Sharing out the kinetic energy in HeH₄⁵⁺ as a piece of the body-centred cubic lattice

Nuclei 1–5, of charges 1, 2, 1, 1, 1, are fixed at (0,2,1), (1,1,0), (1,1,2), (2,0,1) and (2,2,3), in units of 1/√3. An electron in ℝ³, at distances r₁, …, r₅ from them, has H = −½Δ − 1/r₁ − 2/r₂ − 1/r₃ − 1/r₄ − 1/r₅ in atomic units. How well do fragments of fewer than 5 nuclei bound its ground energy E from below?

Bounds are rounded outwards (lower ones down, upper ones up). Gaps, and the percentages of them closed, come from the printed bounds.

The point group Cs makes the sites within {1,4} equivalent. The distances are
site | to 1 | to 2 | to 3 | to 4 | to 5
1 | 0 | 1 | 1 | 1.63 | 1.63
2 | 1 | 0 | 1.15 | 1 | 1.91
3 | 1 | 1.15 | 0 | 1 | 1
5 | 1.63 | 1.91 | 1 | 1.63 | 0

If H is an average of Hamiltonians with charges on fewer sites, E is at least the average of their ground energies, since H's ground state is a trial state for each of these fragments. If each fragment's weight is shared among its images under Cs, it's enough to match the total charges 2 on {1,4}, 2 on {2}, 1 on {3} and 1 on {5}. Single atoms do best with charge 6 each and the weights 1/3, 1/3, 1/6 and 1/6, which gives E ≥ −18. For more sites, a search with linear programs picks weights, and charges in steps of 0.5. Beyond pairs it skips some sets of sites, favouring the most spread out. Pairs are certified in spheroidal coordinates, larger fragments by Birman–Schwinger.

With nearest-neighbour pairs:
−½Δ − 3/r₁ − 3/r₂ (sites 1 apart) ≥ −8.199, weight 2/3
−½Δ − 3/r₃ − 3/r₅ (sites 1 apart) ≥ −8.199, weight 1/3
The charges add up: (2/3)(3) = 2 on {1,4}; (2/3)(3) = 2 on {2}; (1/3)(3) = 1 on {3}; (1/3)(3) = 1 on {5}. So E ≥ −(2/3)(8.199) − (1/3)(8.199) ≥ −8.199.

With all pairs:
−½Δ − 3/r₁ − 3/r₄ (sites 1.63 apart) ≥ −6.573, weight 1/3
−½Δ − 3/r₂ − 3/r₃ (sites 1.15 apart) ≥ −7.657, weight 1/3
−½Δ − 3/r₂ − 3/r₅ (sites 1.91 apart) ≥ −6.197, weight 1/3
The charges add up: (1/3)(6) = 2 on {1,4}; (1/3)(3) + (1/3)(3) = 2 on {2}; (1/3)(3) = 1 on {3}; (1/3)(3) = 1 on {5}. So E ≥ −(1/3)(6.573) − (1/3)(7.657) − (1/3)(6.197) ≥ −6.809.

With triples:
−½Δ − 2/r₁ − 1.5/r₂ − 2/r₄ (sites 1, 1.63, 1 apart) ≥ −5.422, weight 1/2
−½Δ − 2.5/r₂ − 2/r₃ − 2/r₅ (sites 1.15, 1.91, 1 apart) ≥ −6.541, weight 1/2
The charges add up: (1/2)(4) = 2 on {1,4}; (1/2)(1.5) + (1/2)(2.5) = 2 on {2}; (1/2)(2) = 1 on {3}; (1/2)(2) = 1 on {5}. So E ≥ −(1/2)(5.422) − (1/2)(6.541) ≥ −5.982.

With quadruples:
−½Δ − 1.5/r₁ − 2/r₂ − 1.5/r₃ − 1.5/r₄ (sites 1, 1, 1.63, 1.15, 1, 1 apart) ≥ −6.758, weight 8/21
−½Δ − 0.5/r₁ − 2/r₂ − 1/r₃ − 1.5/r₅ (sites 1, 1, 1.63, 1.15, 1.91, 1 apart) ≥ −4.395, weight 3/7
−½Δ − 1.5/r₁ − 2/r₂ − 1.5/r₄ − 1.5/r₅ (sites 1, 1.63, 1.63, 1, 1.91, 1.63 apart) ≥ −5.990, weight 5/42
−½Δ − 2/r₁ − 2/r₂ − 2/r₄ − 2.5/r₅ ≥ −7.843, weight 1/14
The charges add up: (8/21)(3) + (3/7)(0.5) + (5/42)(3) + (1/14)(4) = 2 on {1,4}; (8/21)(2) + (3/7)(2) + (5/42)(2) + (1/14)(2) = 2 on {2}; (8/21)(1.5) + (3/7)(1) = 1 on {3}; (3/7)(1.5) + (5/42)(1.5) + (1/14)(2.5) = 1 on {5}. So E ≥ −(8/21)(6.758) − (3/7)(4.395) − (5/42)(5.990) − (1/14)(7.843) ≥ −5.732.

All 5 nuclei together, with 10 Sturmian shells each, give −5.643 ≤ E ≤ −5.624 in 1.5 s. Gaps are measured from −5.624.
fragments | site sets tried | lower | gap/(−E) | previous gap closed | added time
atoms | 4 | −18 | 220% | – | –
nearest-neighbour pairs | 3 | −8.199 | 46% | 79% | 70 ms
all pairs | 7 | −6.809 | 21% | 54% | 0.4 s
triples | 6 | −5.982 | 6.4% | 70% | 6.3 s
quadruples | 4 | −5.732 | 1.9% | 70% | 19 s

By weight, the chosen pairs are 1.56 apart, against 1.30 over all 10 pairs. Searching again without one pair and its equivalents takes −6.809 to −7.532 for {2,3}, −7.477 for {1,4} and −7.477 for {2,5}. The pair bound lets each fragment choose its own state, with these uncertified moments:
state | ⟨−½Δ⟩ | ⟨1/r⟩ at 1,4 | ⟨1/r⟩ at 2 | ⟨1/r⟩ at 3 | ⟨1/r⟩ at 5
{1,4}, charges 3, 3 | 3.96 | 1.76 | – | – | –
{2,3}, charges 3, 3 | 4.05 | – | 1.95 | 1.95 | –
{2,5}, charges 3, 3 | 4.09 | – | 1.71 | – | 1.71
all 5 | 2.1 | 1.11 | 1.84 | 1.18 | 0.650
On average they pay 4.03 of kinetic energy for 10.8 of attraction, where the real state pays 2.1 for 7.7.

The nuclei repel by at least 11.61, so the −8.199 from nearest-neighbour pairs, unlike the atoms' bound, puts this geometry above −2, the energy of He⁺ and 4 distant bare nuclei.